An entropy bound for a polygonal well

A particle in the plane has H = −∇² + N² (ħ²/2m = 1), where N = max[2x + 3y, −3x − 2y, −x − 3y, 6x, 3x + 3y]. Enclose its lowest energy E₀.

Bounds are rounded outwards (lower ones down, upper ones up). Percentage gaps come from the rounded numbers as printed.

Cut the polygon N ≤ 1 into triangles from the origin. The polygon's sides are
  2x + 3y = 1 from (0, 1/3) to (−1, 1): area 1/6, |∇N|² = 13
  −3x − 2y = 1 from (−1, 1) to (−1/7, −2/7): area 3/14, |∇N|² = 13
  −x − 3y = 1 from (−1/7, −2/7) to (1/6, −7/18): area 13/252, |∇N|² = 10
  6x = 1 from (1/6, −7/18) to (1/6, 1/6): area 5/108, |∇N|² = 36
  3x + 3y = 1 from (1/6, 1/6) to (0, 1/3): area 1/36, |∇N|² = 18
So its area is A = 1/6 + 3/14 + 13/252 + 5/108 + 1/36 = 383/756, and |∇N|² has the mean μ = (13/6 + 39/14 + 65/126 + 5/3 + 1/2)/(383/756) = 5772/383.

The logarithmic Sobolev inequality and Gibbs's principle give βE₀ ≥ 2 + ln(πβ/Z) for every β > 0, where Z = ∫exp(−βN²) = A/β. The best β makes the right side 2. The logarithmic Sobolev bound is E₀ ≥ 2√(π/A) = 2√(756π/383) = 12√8043·√π/383 > 4.98.

The state exp(−aN²/2) has the energy μa + 1/a. The best width of the trial state gives E₀ ≤ 2√μ = 2√(5772/383) = 4√552669/383 < 7.77.

So 4.98 ≤ E₀ ≤ 7.77, a gap of 36% of the upper bound. A grid gives about 5.93 (uncertified).